Three-spin clusters in a Heisenberg magnet on a strip of four triangles

Site i has spin sᵢ and spin vector Sᵢ (ħ = 1). Enclose the lowest eigenvalue E₀ of
  (a) H = S₁·S₂ + S₁·S₃ + S₂·S₃ + 2S₂·S₄ + 2S₃·S₄ + 2S₃·S₅ + S₄·S₅ + S₄·S₆ + S₅·S₆, with all spins 1/2
  (b) H = 4S₁·S₂ + 4S₁·S₃ + 3S₂·S₃ + 4S₂·S₄ + 3S₃·S₄ + 4S₃·S₅ + 3S₄·S₅ + 4S₄·S₆ + 4S₅·S₆, with all spins 1/2

Bounds are rounded outwards (lower ones down, upper ones up). Percentages come from the rounded numbers as printed.

(a) Giving each term its own lowest eigenvalue, E₀ ≥ −9. On the doublets of three spins ½, the swaps 2Sᵢ·Sⱼ + ½ act as reflections in mirrors 60° apart. So a cluster with couplings u, v, w has the levels −(u + v + w)/4 ± R/2, with R² = u² + v² + w² − uv − uw − vw, and a quartet at (u + v + w)/4. Split H into these parts:
  S₁·S₂ + S₁·S₃ has R² = 1 + 1 − 1 = 1, minimum −1
  S₂·S₃ + S₂·S₄ + S₃·S₄ has R² = 1 + 1 + 1 − 1 − 1 − 1 = 0, minimum −3/4
  S₂·S₄ + S₄·S₆ has R² = 1, minimum −1
  S₃·S₄ + S₃·S₅ + S₄·S₅ has R² = 0, minimum −3/4
  S₃·S₅ + S₅·S₆ has R² = 1, minimum −1
The shared terms add up: 1 + 1 = 2 for S₂·S₄, S₃·S₄, S₃·S₅. So E₀ ≥ −9/2 = −4.5.

For an upper bound, take 2a − 2b + c, where a = (1,2)(3,4)(5,6), b = (1,6)(2,4)(3,5), c = (1,4)(2,5)(3,6) are products of singlets (↑↓ − ↓↑)/√2. Between two of them, Sᵢ·Sⱼ is −3/4 or 3/4 times the overlap if their bonds link i to j in an odd or even number of steps, and otherwise 0. So
  ⟨a|H|a⟩ = (3/4)(−1 − 2 − 1) = −3
  ⟨a|b⟩ = −1/4, ⟨a|H|b⟩ = (−3/16)(−1 − 1 + 1 − 2 − 2 − 2 + 1 − 1 − 1) = 3/2
  ⟨a|c⟩ = −1/4, ⟨a|H|c⟩ = (−3/16)(−1 + 1 − 1 + 2 − 2 + 2 − 1 + 1 − 1) = 0
  ⟨b|H|b⟩ = (3/4)(−2 − 2) = −3
  ⟨b|c⟩ = 1/4, ⟨b|H|c⟩ = (3/16)(1 + 1 + 1 − 2 − 2 − 2 + 1 + 1 + 1) = 0
  ⟨c|H|c⟩ = (3/4)(0) = 0
and ⟨H⟩ = [4·(−3) − 8·(3/2) + 4·(−3)]/[4 − 8·(−1/4) + 4·(−1/4) + 4 − 4·(1/4) + 1] = −4.

Hence −4.5 ≤ E₀ ≤ −4, a gap of 13% of the trial energy's depth below the spectrum's mean (at 0). Numerically (uncertified) E₀ ≈ −4.0000, so the lower bound has all of the slack.

(b) Term by term, E₀ ≥ −99/4. Split H into these parts:
  4S₁·S₂ + 4S₁·S₃ + (3/2)S₂·S₃ has R² = 16 + 16 + 9/4 − 16 − 6 − 6 = 25/4, minimum −29/8
  (3/2)S₂·S₃ + (3/2)S₂·S₄ + (3/2)S₃·S₄ has R² = 9/4 + 9/4 + 9/4 − 9/4 − 9/4 − 9/4 = 0, minimum −9/8
  (5/2)S₂·S₄ + (5/2)S₄·S₆ has R² = 25/4 + 25/4 − 25/4 = 25/4, minimum −5/2
  (3/2)S₃·S₄ + (3/2)S₃·S₅ + (3/2)S₄·S₅ has R² = 0, minimum −9/8
  (5/2)S₃·S₅ + (5/2)S₅·S₆ has R² = 25/4, minimum −5/2
  (3/2)S₄·S₅ + (3/2)S₄·S₆ + (3/2)S₅·S₆ has R² = 0, minimum −9/8
Here 3/2 + 3/2 = 3 for S₂·S₃, S₃·S₄, S₄·S₅; 3/2 + 5/2 = 4 for S₂·S₄, S₃·S₅; 5/2 + 3/2 = 4 for S₄·S₆, S₅·S₆. So E₀ ≥ −12.

For an upper bound, take 3a + 3b − c, where a = (1,2)(3,5)(4,6), b = (1,3)(2,4)(5,6), c = (1,4)(2,5)(3,6). So
  ⟨a|H|a⟩ = (3/4)(−4 − 4 − 4) = −9
  ⟨a|b⟩ = 1/4, ⟨a|H|b⟩ = (3/16)(−4 − 4 + 3 − 4 − 3 − 4 + 3 − 4 − 4) = −63/16
  ⟨a|c⟩ = 1/4, ⟨a|H|c⟩ = (3/16)(−4 − 4 + 3 + 4 + 3 − 4 − 3 − 4 + 4) = −15/16
  ⟨b|H|b⟩ = (3/4)(−4 − 4 − 4) = −9
  ⟨b|c⟩ = 1/4, ⟨b|H|c⟩ = (3/16)(4 − 4 − 3 − 4 + 3 + 4 + 3 − 4 − 4) = −15/16
  ⟨c|H|c⟩ = (3/4)(0) = 0
and ⟨H⟩ = [9·(−9) + 18·(−63/16) − 6·(−15/16) + 9·(−9) − 6·(−15/16)]/[9 + 18·(1/4) − 6·(1/4) + 9 − 6·(1/4) + 1] = −1773/164 ≤ −10.8109.

Hence −12 ≤ E₀ ≤ −10.8109, a gap of 11% of the trial energy's depth below the spectrum's mean (at 0). Numerically E₀ ≈ −10.8384, so the lower bound has 98% of the slack.